Local energies for the transverse-field Ising model on a trigonal bipyramid

The bonds ⟨ij⟩ are 1–2, 1–3, 1–4, 1–5, 2–3, 2–4, 2–5, 3–4, 3–5. With Pauli matrices, H = Σ J ZᵢZⱼ − Σ h Xᵢ. Enclose the lowest eigenvalue E₀ for
  (a) J = −2; h = 1
  (b) J = −3; h = 2
  (c) J = −1; h = 3 on sites 4, 5 and 4 elsewhere

Bounds are rounded outwards (lower ones down, upper ones up). Percentages come from the rounded numbers as printed.

(a) No off-diagonal element is positive, so by Perron–Frobenius some ground state is nonnegative and has every symmetry. Up to the site permutations (1 2 3), (1 2) and (4 5), and flipping all spins, the amplitudes (with their weights) are ψ₁ on ↑↑↑↑↑ (2), ψ₂ on ↓↑↑↑↑ (6), ψ₃ on ↑↑↑↓↑ (4), ψ₄ on ↓↓↑↑↑ (6), ψ₅ on ↓↑↑↓↑ (12), ψ₆ on ↑↑↑↓↓ (2). The weight w counts the configurations that share an amplitude. H is symmetric for the squared norm Σ wψ², and ⟨H⟩ = Σ wψ(Hψ)/Σ wψ². On the amplitudes, H acts as
  (Hψ)₁ = −18ψ₁ − 3ψ₂ − 2ψ₃
  (Hψ)₂ = −ψ₁ − 2ψ₂ − 2ψ₄ − 2ψ₅
  (Hψ)₃ = −ψ₁ − 6ψ₃ − 3ψ₅ − ψ₆
  (Hψ)₄ = −2ψ₂ + 6ψ₄ − 2ψ₅ − ψ₆
  (Hψ)₅ = −ψ₂ − ψ₃ − ψ₄
  (Hψ)₆ = −2ψ₃ − 3ψ₄ + 6ψ₆
The row sums are −23, −7, −11, 1, −3, 1, so E₀ ≥ −23 (Gershgorin).

For any positive ψ, the lowest level is a weighted average of the entry-by-entry ratios Hψ/ψ, as the overlap of ψ with that nonnegative ground state shows. So the least ratio is a lower bound (Barta), while ⟨H⟩ is an upper bound. ψ = (6, 1, 1, 1, 1, 1) gives Hψ = (−113, −12, −16, 1, −3, 1), with ratios of about −18.83, −12, −16, 1, −3, 1. The least gives E₀ ≥ −113/6 ≥ −18.8334, and ⟨H⟩ = (−1356 − 72 − 64 + 6 − 36 + 2)/(72 + 6 + 4 + 6 + 12 + 2) = −760/51 ≤ −14.9019.

ψ = (20, 2, 2, 1, 1, 1) gives Hψ = (−370, −28, −36, −1, −5, −1), with ratios −18.5, −14, −18, −1, −5, −1. The least gives E₀ ≥ −37/2 = −18.5, and ⟨H⟩ = (−14800 − 336 − 288 − 6 − 60 − 2)/(800 + 24 + 16 + 6 + 12 + 2) = −3873/215 ≤ −18.0139.

ψ = (77, 5, 7, 1, 1, 1) gives Hψ = (−1415, −91, −123, −7, −13, −11), with ratios of about −18.38, −18.2, −17.57, −7, −13, −11. The least gives E₀ ≥ −1415/77 ≥ −18.3767, and ⟨H⟩ = (−217910 − 2730 − 3444 − 42 − 156 − 22)/(11858 + 150 + 196 + 6 + 12 + 2) ≤ −18.3494.

Hence −18.3767 ≤ E₀ ≤ −18.3494, a gap of 7.8% of the trial energy's depth below the best unsymmetrized configuration (at −18). Numerically (uncertified) E₀ ≈ −18.3559, so the lower bound has 76% of the slack.

(b) Now
  (Hψ)₁ = −27ψ₁ − 6ψ₂ − 4ψ₃
  (Hψ)₂ = −2ψ₁ − 3ψ₂ − 4ψ₄ − 4ψ₅
  (Hψ)₃ = −2ψ₁ − 9ψ₃ − 6ψ₅ − 2ψ₆
  (Hψ)₄ = −4ψ₂ + 9ψ₄ − 4ψ₅ − 2ψ₆
  (Hψ)₅ = −2ψ₂ − 2ψ₃ − 2ψ₄ − ψ₅
  (Hψ)₆ = −4ψ₃ − 6ψ₄ + 9ψ₆
The row sums are −37, −13, −19, −1, −7, −1, so E₀ ≥ −37.

ψ = (5, 1, 1, 1, 1, 1) gives Hψ = (−145, −21, −27, −1, −7, −1), with ratios −29, −21, −27, −1, −7, −1. The least gives E₀ ≥ −29, and ⟨H⟩ = (−1450 − 126 − 108 − 6 − 84 − 2)/(50 + 6 + 4 + 6 + 12 + 2) = −111/5 = −22.2.

ψ = (20, 2, 3, 1, 1, 1) gives Hψ = (−564, −54, −75, −5, −13, −9), with ratios −28.2, −27, −25, −5, −13, −9. The least gives E₀ ≥ −141/5 = −28.2, and ⟨H⟩ = (−22560 − 648 − 900 − 30 − 156 − 18)/(800 + 24 + 36 + 6 + 12 + 2) = −3039/110 ≤ −27.6272.

ψ = (58, 5, 7, 1, 1, 1) gives Hψ = (−1624, −139, −187, −17, −27, −25), with ratios of about −28, −27.8, −26.71, −17, −27, −25. The least gives E₀ ≥ −28, and ⟨H⟩ = (−188384 − 4170 − 5236 − 102 − 324 − 50)/(6728 + 150 + 196 + 6 + 12 + 2) ≤ −27.9484.

Hence −28 ≤ E₀ ≤ −27.9484, a gap of 5.4% of the trial energy's depth below the best unsymmetrized configuration (at −27). Numerically E₀ ≈ −27.9543, so the lower bound has 89% of the slack.

(c) Now
  (Hψ)₁ = −9ψ₁ − 12ψ₂ − 6ψ₃
  (Hψ)₂ = −4ψ₁ − ψ₂ − 8ψ₄ − 6ψ₅
  (Hψ)₃ = −3ψ₁ − 3ψ₃ − 12ψ₅ − 3ψ₆
  (Hψ)₄ = −8ψ₂ + 3ψ₄ − 6ψ₅ − 4ψ₆
  (Hψ)₅ = −3ψ₂ − 4ψ₃ − 3ψ₄ − 7ψ₅
  (Hψ)₆ = −6ψ₃ − 12ψ₄ + 3ψ₆
The row sums are −27, −19, −21, −15, −17, −15, so E₀ ≥ −27.

ψ = (5, 3, 3, 2, 2, 2) gives Hψ = (−99, −51, −54, −38, −41, −36), with ratios −19.8, −17, −18, −19, −20.5, −18. The least gives E₀ ≥ −41/2 = −20.5, and ⟨H⟩ = (−990 − 918 − 648 − 456 − 984 − 144)/(50 + 54 + 36 + 24 + 48 + 8) = −207/11 ≤ −18.8181.

ψ = (20, 11, 12, 8, 9, 8) gives Hψ = (−384, −209, −228, −150, −168, −144), with ratios of about −19.2, −19, −19, −18.75, −18.67, −18. The least gives E₀ ≥ −96/5 = −19.2, and ⟨H⟩ = (−15360 − 13794 − 10944 − 7200 − 18144 − 2304)/(800 + 726 + 576 + 384 + 972 + 128) ≤ −18.8918.

ψ = (90, 48, 52, 34, 38, 33) gives Hψ = (−1698, −908, −981, −642, −720, −621), with ratios of about −18.87, −18.92, −18.87, −18.88, −18.95, −18.82. The least gives E₀ ≥ −360/19 ≥ −18.9474, and ⟨H⟩ = (−305640 − 261504 − 204048 − 130968 − 328320 − 40986)/(16200 + 13824 + 10816 + 6936 + 17328 + 2178) ≤ −18.8975.

Hence −18.9474 ≤ E₀ ≤ −18.8975, a gap of 0.50% of the trial energy's depth below the best unsymmetrized configuration (at −9). Numerically E₀ ≈ −18.8977, so the lower bound has over 99% of the slack.